Envelope bounds from Coulomb and oscillator tangents

(a) A particle in three dimensions has H = −∇² + V with V = r/2 − 2/(r + 2) (ħ²/2m = 1). E(n, ℓ) is the level with n radial nodes and angular momentum ℓ. Enclose E(0, 2), E(0, 8) and E(2, 1).
(b) As in (a), with V = 4r − 2/(r + 2).
(c) As in (a), with V = 8r − 2/(r + 2).

Bounds are rounded outwards (lower ones down, upper ones up). Percentage gaps come from the rounded numbers as printed.

(a) Here V′ = 1/2 + 2/(r + 2)², and
  (r²V′)′ = 8r/(r + 2)³ + r ≥ 0
  (V′/r)′ = −2(3r + 2)/(r²(r + 2)³) − 1/(2r²) ≤ 0
So V is convex in −1/r and concave in r². It lies above each tangent A − Z/r, with levels A − Z²/(2n + 2ℓ + 2)², and below each tangent B + ω²r², with levels B + ω(4n + 2ℓ + 3).

E(0, 2). The best Coulomb contact solves r³V′ = 18, near r = 3.15. At r = 3, Z = r²V′ = 261/50 and A = V + rV′ = 71/25, so E ≥ 71/25 − (87/100)² = 20831/10000 > 2.083. For the oscillator r³V′ = 49/2 near 3.51. At r = 7/2, ω² = V′/(2r) = 137/1694 and B = V − rV′/2 = 383/968, so E ≤ 383/968 + 7√(137/1694) < 2.387.

E(0, 8). The best Coulomb contact solves r³V′ = 162, near r = 6.75. At r = 20/3, Z = r²V′ = 35600/1521 and A = V + rV′ = 3353/507, so E ≥ 3353/507 − (17800/13689)² > 4.922. For the oscillator r³V′ = 361/2 near 7.01. At r = 7, ω² = V′/(2r) = 85/2268 and B = V − rV′/2 = 467/324, so E ≤ 467/324 + 19√(85/2268) < 5.120.

E(2, 1). The best Coulomb contact solves r³V′ = 32, near r = 3.86. At r = 4, Z = r²V′ = 80/9 and A = V + rV′ = 35/9, so E ≥ 35/9 − (10/9)² = 215/81 > 2.654. For the oscillator r³V′ = 169/2 near 5.40. At r = 5, ω² = V′/(2r) = 53/980 and B = V − rV′/2 = 169/196, so E ≤ 169/196 + 13√(53/980) < 3.886.

The bounds, and their gap as a share of the state's kinetic energy, are
level | lower | upper | numerical (uncertified) | kinetic energy (uncertified) | gap
E(0, 2) | 2.083 | 2.387 | 2.2993 | 0.971 | 31%
E(0, 8) | 4.922 | 5.120 | 5.0640 | 1.82 | 11%
E(2, 1) | 2.654 | 3.886 | 3.5908 | 1.37 | 90%

(b) Here V′ = 4 + 2/(r + 2)², and
  (r²V′)′ = 8r/(r + 2)³ + 8r ≥ 0
  (V′/r)′ = −2(3r + 2)/(r²(r + 2)³) − 4/r² ≤ 0
So V is convex in −1/r and concave in r².

E(0, 2). The best Coulomb contact solves r³V′ = 18, near r = 1.63. At r = 5/3, Z = r²V′ = 12550/1089 and A = V + rV′ = 4732/363, so E ≥ 4732/363 − (6275/3267)² > 9.34. For the oscillator r³V′ = 49/2 near 1.81. At r = 7/4, ω² = V′/(2r) = 1864/1575 and B = V − rV′/2 = 1279/450, so E ≤ 1279/450 + 7√(1864/1575) < 10.46.

E(0, 8). The best Coulomb contact solves r³V′ = 162, near r = 3.41. At r = 7/2, Z = r²V′ = 6027/121 and A = V + rV′ = 3372/121, so E ≥ 3372/121 − (2009/726)² > 20.21. For the oscillator r³V′ = 361/2 near 3.54. At r = 7/2, ω² = V′/(2r) = 492/847 and B = V − rV′/2 = 789/121, so E ≤ 789/121 + 19√(492/847) < 21.01.

E(2, 1). The best Coulomb contact solves r³V′ = 32, near r = 1.98. At r = 2, Z = r²V′ = 33/2 and A = V + rV′ = 63/4, so E ≥ 63/4 − (33/16)² = 2943/256 > 11.49. For the oscillator r³V′ = 169/2 near 2.74. At r = 3, ω² = V′/(2r) = 17/25 and B = V − rV′/2 = 137/25, so E ≤ 137/25 + 13√(17/25) = 137/25 + 13√17/5 < 16.21.

The bounds, and their gap as a share of the state's kinetic energy, are
level | lower | upper | numerical (uncertified) | kinetic energy (uncertified) | gap
E(0, 2) | 9.34 | 10.46 | 10.165 | 3.65 | 31%
E(0, 8) | 20.21 | 21.01 | 20.795 | 7.13 | 11%
E(2, 1) | 11.49 | 16.21 | 15.174 | 5.29 | 89%

(c) Here V′ = 8 + 2/(r + 2)², and
  (r²V′)′ = 8r/(r + 2)³ + 16r ≥ 0
  (V′/r)′ = −2(3r + 2)/(r²(r + 2)³) − 8/r² ≤ 0
So V is convex in −1/r and concave in r².

E(0, 2). The best Coulomb contact solves r³V′ = 18, near r = 1.30. At r = 4/3, Z = r²V′ = 3272/225 and A = V + rV′ = 1573/75, so E ≥ 1573/75 − (1636/675)² > 15.09. For the oscillator r³V′ = 49/2 near 1.44. At r = 3/2, ω² = V′/(2r) = 400/147 and B = V − rV′/2 = 260/49, so E ≤ 260/49 + 7√(400/147) = 260/49 + 20√3/3 < 16.86.

E(0, 8). The best Coulomb contact solves r³V′ = 162, near r = 2.72. At r = 8/3, Z = r²V′ = 25376/441 and A = V + rV′ = 6245/147, so E ≥ 6245/147 − (12688/3969)² > 32.26. For the oscillator r³V′ = 361/2 near 2.82. At r = 11/4, ω² = V′/(2r) = 5840/3971 and B = V − rV′/2 = 3775/361, so E ≤ 3775/361 + 19√(5840/3971) < 33.50.

E(2, 1). The best Coulomb contact solves r³V′ = 32, near r = 1.58. At r = 3/2, Z = r²V′ = 900/49 and A = V + rV′ = 1160/49, so E ≥ 1160/49 − (225/98)² = 176735/9604 > 18.40. For the oscillator r³V′ = 169/2 near 2.18. At r = 2, ω² = V′/(2r) = 65/32 and B = V − rV′/2 = 59/8, so E ≤ 59/8 + 13√(65/32) = 59/8 + 13√130/8 < 25.91.

The bounds, and their gap as a share of the state's kinetic energy, are
level | lower | upper | numerical (uncertified) | kinetic energy (uncertified) | gap
E(0, 2) | 15.09 | 16.86 | 16.398 | 5.74 | 31%
E(0, 8) | 32.26 | 33.50 | 33.171 | 11.3 | 11%
E(2, 1) | 18.40 | 25.91 | 24.309 | 8.35 | 90%